Where are the electrons of Xe¹⁹⁺?

Xe¹⁹⁺ (bromine-like xenon) has 35 electrons and a fixed nucleus, with H = Σᵢ(−½∇ᵢ² − 54/rᵢ) + W (continuum, nonrelativistic, atomic units), where W sums 1/rᵢⱼ over 595 pairs. Let n count the electrons within R of the nucleus. Bound ⟨n⟩ in an exact ground state, of energy E, for R = 0.038, 0.14, 0.49 and 0.93 bohr.

Bounds are rounded outwards (lower ones down, upper ones up). The gap and percentages come from the printed numbers.

The Hartree–Fock determinant [Ar] 3d¹⁰ 4s² 4p⁵ ²P° gives E ≤ −7085. So for any number t, a lower bound L on H + tn gives, in the ground state, t⟨n⟩ ≥ L − E ≥ L + 7085. Smearing the 35 electrons to Gaussians of width s lowers their repulsion, and their difference from a screening charge (charges q shaped like exp(−r²/a²)) has a positive Coulomb energy. Dropping that square gives Onsager's inequality W ≥ Σᵢu(rᵢ) − D, with u(r) = maxₛ[Σq erf(r/√(a² + s²))/r − 1/(√(2π)s)] and D = ΣΣqq′/√(π(a² + a′²)). That leaves independent electrons, whose lowest levels we add up. At t = 0, (q, a) = (1.8, 0.028), (5.8, 0.08), (16.7, 0.22), (10.6, 0.55) gives D ≤ 2061.08 (the unrounded sum of self-energies near 46.2, 168, 506, 81.5 and cross terms near 139, 153, 39.1, 467, 125, 337). At a few radii, with one term for each Gaussian and the smeared electron's self-energy last, adding the terms as rounded:

r | best s | u(r) | screened charge 54 − ru
0.02 | 0.020 | 53 + 78 + 85 + 22 − 20 = 218 | 49.6
0.05 | 0.029 | 33.1 + 68.9 + 83.5 + 21.7 − 13.8 = 193.4 | 44.3
0.1 | 0.045 | 17.9 + 50.8 + 78.7 + 21.4 − 8.9 = 159.9 | 38.0
0.2 | 0.075 | 9.0 + 28.7 + 64.8 + 20.7 − 5.3 = 117.9 | 30.4
0.5 | 0.18 | 3.60 + 11.60 + 32.97 + 16.50 − 2.22 = 62.45 | 22.8
1 | 0.40 | 1.80 + 5.80 + 16.67 + 10.20 − 1.00 = 33.47 | 20.5
2 | 0.89 | 0.90 + 2.90 + 8.33 + 5.26 − 0.45 = 16.94 | 20.1

Lower bounds on the filled levels of −½∇² − 54/r + u are 1s² −1247.09, 2s² −209.31, 2p⁶ −199.37, 3s² −58.84, 3p⁶ −54.47, 3d¹⁰ −46.20, 4s² −24.10, 4p⁵ −22.37, so E ≥ −5175.57 − 2061.08 ≥ −7237. That gap, 152 or 2.1% of the upper bound's size, gets divided by t, so t can't be small, while a large t distorts the atom.

The term tn is a barrier of radius R for t > 0, which bounds the count from below, and a well for t < 0, which bounds it from above. The screening is refitted each time. The table has the best t tried from a round series, and, if that gives information, a smaller and a larger one.

R | t | L | count
0.038 | 300 | −6667 | ≥ 1.3
0.038 | 700 | −6000 | ≥ 1.5
0.038 | 1500 | −5088 | ≥ 1.3
0.038 | −200 | −7652 | ≤ 2.9
0.038 | −500 | −8334 | ≤ 2.5
0.038 | −1000 | −9695 | ≤ 2.7
0.14 | 70 | −6574 | ≥ 7.3
0.14 | 150 | −5913 | ≥ 7.8
0.14 | 300 | −5105 | ≥ 6.6
0.14 | −50 | −7761 | ≤ 13.6
0.14 | −100 | −8337 | ≤ 12.6
0.14 | −200 | −9702 | ≤ 13.1
0.49 | 20 | −6686 | ≥ 19.9
0.49 | 50 | −5979 | ≥ 22.1
0.49 | 100 | −5307 | ≥ 17.7
0.49 | −30 | −8122 | ≤ 34.6
0.49 | −70 | −9469 | ≤ 34.1
0.49 | −150 | −12228 | ≤ 34.3
0.93 | 20 | −6599 | ≥ 24.3
0.93 | 50 | −5772 | ≥ 26.2
0.93 | 100 | −4970 | ≥ 21.1
0.93 | −700 | −31717 | ≤ 35.2 (no information)

For the barrier of height 50 and radius 0.49, (q, a) = (1.7, 0.027), (5.8, 0.078), (6.8, 0.19), (20.6, 0.62) gives D ≤ 1527.53 and, per electron, the lower bounds 1s² −1226.49, 2s² −185.46, 2p⁶ −176.42, 3s² −31.05, 3p⁶ −27.49, 3d¹⁰ −21.18, 4s² −19.93, 4p⁵ −17.94, so H + tn ≥ −4450.82 − 1527.53 ≥ −5979. Hence ⟨n⟩ ≥ (−5979 + 7085)/50 ≥ 22.1. Keeping the screening of t = 0 would give only 19.3.

For the well of depth 70 and radius 0.49, (q, a) = (1.6, 0.027), (5.8, 0.078), (18.1, 0.24), (9.4, 0.31) gives D ≤ 2336.42 and, per electron, the lower bounds 1s² −1308.11, 2s² −269.25, 2p⁶ −259.36, 3s² −118.85, 3p⁶ −114.52, 3d¹⁰ −106.26, 4f⁷ −61.95, so H + tn ≥ −7131.95 − 2336.42 ≥ −9469. Hence ⟨n⟩ ≤ (−9469 + 7085)/(−70) ≤ 34.1. Keeping the screening of t = 0 would give only 34.4.

Taking the best rows, and that the count lies between 0 and 35:

R | subshells with ⟨r⟩ < R | determinant's count | certified count | enclosed charge 54 − ⟨n⟩
0.038 | 1s | 2.0 | 1.5 to 2.5 | 51.5 to 52.5
0.14 | 1s 2s 2p | 9.9 | 7.8 to 12.6 | 41.4 to 46.2
0.49 | 1s 2s 2p 3s 3p 3d | 28.0 | 22.1 to 34.1 | 19.9 to 31.9
0.93 | 1s 2s 2p 3s 3p 3d 4s 4p | 34.0 | 26.2 to 35.0 | 19.0 to 27.8

The intervals span 50%, 48%, 43% and 26% of the determinant's counts. On average at most 8.8 electrons lie beyond 0.93 bohr.